Quantum Max Cut on a graph with 9 vertices and 18 edges

On 9 qubits, hᵢⱼ = (1 − SWAPᵢⱼ)/2 projects on a singlet. Bound the top eigenvalue λ of Σ hᵢⱼ over the 18 edges 1–2, 1–3, 2–3, 3–4, 3–5, 3–6, 3–7, 3–9, 4–5, 4–8, 4–9, 5–6, 5–8, 6–7, 6–8, 7–8, 7–9, 8–9.

Bounds are rounded outwards (lower ones down, upper ones up). Percentages come from the printed bounds, and the share of λ that the matching achieves is rounded down.

Any state's score bounds λ from below. A maximum cut, {1,3,6,8,9} | {2,4,5,7}, misses 1–3, 3–6, 3–9, 4–5, 6–8, 8–9, and scores 12/2 as a product state. Singlets on the matching 1–3, 4–9, 5–8, 6–7 leave 1/4 on the other edges, and score 4 + 14/4 = 7.5.

From above, a star of d edges has Σh ≤ (d+1)/2, so the positive parts of 2⟨h⟩ − 1 form a fractional matching. Its dual, yᵢ + yⱼ ≥ 1 with y = 1/2 on every vertex, gives λ ≤ (18 + 4.5)/2 = 11.25.

Squares of Hermitian operators are nonnegative, and expand by h² = h and {hᵢⱼ, hᵢₖ} = (hᵢⱼ + hᵢₖ − hⱼₖ)/2. Images are under the 20 symmetries generated by (5 9)(6 7), (4 5 6 7 9) and (1 2).
  (3 − 2(h₁₂ + h₁₃ + h₂₃))² = 9 − 6(h₁₂ + h₁₃ + h₂₃), weight 2
  (3 − 2(h₃₄ + h₃₅ + h₄₅))² = 9 − 6(h₃₄ + h₃₅ + h₄₅), weight 1, 5 images
  (3 − 2(h₄₅ + h₄₈ + h₅₈))² = 9 − 6(h₄₅ + h₄₈ + h₅₈), weight 1, 5 images
The weighted sum is ≥ 0, with constant 2×9 + 5×9 + 5×9 = 108. Each coefficient of −h should reach 12:
  1–2: 2×6 = 12
  1–3, 2–3: 2×6 = 12
  3–4, 3–5, 3–6, 3–7, 3–9: 2×6 = 12
  4–5, 4–9, 5–6, 6–7, 7–9: 2×6 = 12
  4–8, 5–8, 6–8, 7–8, 8–9: 2×6 = 12
So λ ≤ 108/12 = 9.

Diagonalization certifies 8.30901 ≤ λ ≤ 8.30902. Measured from the lower end, the stars are 35% off and these squares 8.3%. At level k of a hierarchy, a semidefinite program finds the best sum of squares of degree-k polynomials in Paulis or swaps:
  Pauli level 1 (9 moments): λ ≤ 10.7318, 29% off
  swap level 1 (49 moments): λ ≤ 8.6166, 3.7% off
  Pauli level 2 (49 moments): λ ≤ 8.6165, 3.7% off
  swap level 1 plus products of two edges (121 moments, 0.2 s): λ ≤ 8.30902, <0.001% off

Uncertified ⟨h⟩ at swap level 1 (in brackets, one of several top eigenstates, symmetrized), for one edge of each symmetry class: 1.00 (1.00) on 1–2, 0.25 (0.25) on 1–3, 0.45 (0.50) on 3–4, 0.52 (0.36) on 4–5, 0.45 (0.50) on 4–8. The relaxation puts 7.875 on the 21 pairs within {3…9}, where a total spin ≥ 1/2 allows (7 − 1)(7 + 3)/8 = 7.5. That constraint alone gives 8.4218, closing 63% of the gap.

Total spin 9/2 scores 0. For each lower total spin S, the top eigenvalue, and its bound from swap level 1 with ⟨hS²⟩ = S(S+1)⟨h⟩ imposed:
  S = 7/2, irrep [8,1], dimension 9 − 1 = 8: x/2 ≈ 4.157, where x³ − 15x² + 61x − 45 = 0; bound 4.157
  S = 5/2, irrep [7,2], dimension 36 − 9 = 27: x/2 ≈ 6.979, where x³ − 22x² + 124x − 164 = 0; bound 6.980
  S = 3/2, irrep [6,3], dimension 84 − 36 = 48: 7.766; bound 7.895
  S = 1/2, irrep [5,4], dimension 126 − 84 = 42: x/2 ≈ 8.309, where x² − 31x + 239 = 0; bound 8.492
Only S = 1/2 has a bound reaching λ.

By the printed squares alone, the matching achieves 7.5/9 ≥ 83.3% of λ.